One proton and four neutrons in the 0d5/2 shell with a Gaussian force: bounds on the lowest I = 7/2, T = 3/2 level

One proton and four neutrons occupy one j = 5/2 orbit, a finite basis of 12 states, as in the simplest model of ²¹F on a ¹⁶O core. In MeV,
H = −2 n₀ − 1.1 n₁ − 0.5 n₂ − 0.68 n₃ − 0.24 n₄ − 1.22 n₅,
where n_J counts the pairs of angular momentum J = 0, …, 5 (isospin 1 for even J, 0 for odd). The pair energies come, scaled and rounded, from an attraction ∝ exp(−r²/μ²) that acts only in even partial waves, with μ = 0.5 in units of the oscillator length. Bound E, the lowest of the two levels with total spin I = 7/2 and isospin T = 3/2.

Bounds are rounded outwards (lower ones down, upper ones up). Gaps and percentages come from the printed numbers.

⟨H⟩ depends only on the mean n_J ≥ 0, so minimizing it under any conditions that every state obeys bounds E from below. There are 5·4/2 = 10 pairs, so E ≥ 10·(−2) = −20. Written as a sum over pairs, T² fixes Y = n₀ + n₂ + n₄ at T(T + 1)/2 + 3·5·3/8 = 15/2. Likewise I² fixes X = 2 n₁ + 6 n₂ + 12 n₃ + 20 n₄ + 30 n₅ at I(I + 1) + 5·3·j(j + 1) = 63/4 + 525/4 = 147. These sum rules give −11.72, at n₀ = 39/10, n₄ = 18/5 and n₅ = 5/2.

The square of the rank-k multipole operator (k = 2, …, 5) can't be negative. Recoupled into pairs, it is G_k = 5 + 2 Σ R_k(J) n_J ≥ 0, with R_k(J) = −6(−1)^J{5/2 5/2 J; 5/2 5/2 k} (a 6j symbol). The isovector one (k ≥ 1) is G′_k = 15 + 2 (Σ_(J even) − 3 Σ_(J odd)) R_k(J) n_J ≥ 0. The SO(5) quasi-spin Casimir gives n₀ = [(5 − v)(13 − v)/4 + t(t + 1) − 15/4]/6 at seniority v and reduced isospin t. State counting allows (v, t) = (3, 1/2), so n₀ = 1/3.

Of these 11 inequalities the minimum violates four. Each step imposes the violated one that raises the bound most. Bounds come from the unrounded minima.
1. Imposing n₀ ≤ 1/3 gives E ≥ −6.77, at n₀ = 1/3, n₂ = 107/21, n₄ = 29/14 and n₅ = 5/2. In its place, G₃ (which was −5.5) would give −9.60, G₅ (which was −3.0) would give −9.88 and G′₁ (which was −2.5) would give −11.22.
2. G′₁ = 15 − (70 n₀ − 186 n₁ + 46 n₂ − 66 n₃ − 10 n₄ + 150 n₅)/35 is −87/35 there. Imposing G′₁ ≥ 0 gives E ≥ −6.64, at n₀ = 1/3, n₁ ≈ 0.194, n₂ ≈ 4.71, n₄ ≈ 2.46 and n₅ ≈ 2.31.
Now all 11 hold. The linear program's multipliers give a certificate, in which no term after the first is negative in this sector. Using Σ n_J = 10,
H = −2323/350 + (81/175) n₃ + (243/175) (1/3 − n₀) + (1/20) G′₁ + (22/25) (Y − 15/2) + (9/700) (X − 147) ≥ −2323/350.
Leaving out one group at a time, the linear program falls to −8.76 without seniority and to −6.77 without the G′_k, and can spare the even-rank G_k or the odd-rank G_k.

Trial states in this sector bound E from above. One of greatest G₂, with n_J ≈ 0.33, 0.49, 3.24, 0.67, 3.92, 1.33, gives E ≤ −5.85. The best I = 7/2, T = 3/2 vector in 6 determinants (20 ms), with n_J ≈ 0.33, 0.43, 3.32, 0.72, 3.85, 1.36, gives E ≤ −5.86. The best vector's excess of 0.78 MeV over −6.64 comes from the certificate's terms (multiplier times value in the unrounded state), led by (1/20)·8.88 for G′₁ (57%) and (81/175)·0.716 for n₃ (42%). The other 1% is rounding.

For O of the form a†a†a† (T1) or a†a†a (T2), the three-body terms of O†O + OO† ≥ 0 cancel, which leaves 25 matrix conditions on the n_J, of size ≤ 6. Step 2 violates eight, above all T2 at rank 7/2 and isospin 1/2. That one implies 19 n₀ + 182 n₁ − 41 n₂ + 202 n₃ + 35 n₄ − 52 n₅ ≥ 0, where step 2 has −185, and this cut alone gives −6.34. With all 25, a minimum (uncertified) has n_J ≈ 0.33, 0.51, 3.81, 0.20, 3.35, 1.79.
conditions | E ≥ | gap | time
sum rules | −11.72 | 333% | <1 ms
linear program | −6.64 | 44% | 1 ms
+ T1 | −6.41 | 31% | 20 ms
+ T2 | −6.26 | 23% | 50 ms
Gaps to the upper bound are shares of the 1.76 MeV spread of the pair energies. So −6.26 ≤ E ≤ −5.86 MeV, with the lower bound from the T2 row, whose own certificate isn't printed.

Adding ⟨H⟩ ≤ −5.86 and extremizing each n_J encloses its mean in the true lowest state.
J | linear program | + T1, T2
0 | 0.33 to 0.34 | 0.33 to 0.34
1 | 0.00 to 1.41 | 0.00 to 1.08
2 | 2.27 to 4.71 | 2.63 to 4.04
3 | 0.00 to 1.04 | 0.18 to 1.04
4 | 2.45 to 4.89 | 3.13 to 4.54
5 | 1.09 to 2.31 | 1.18 to 1.79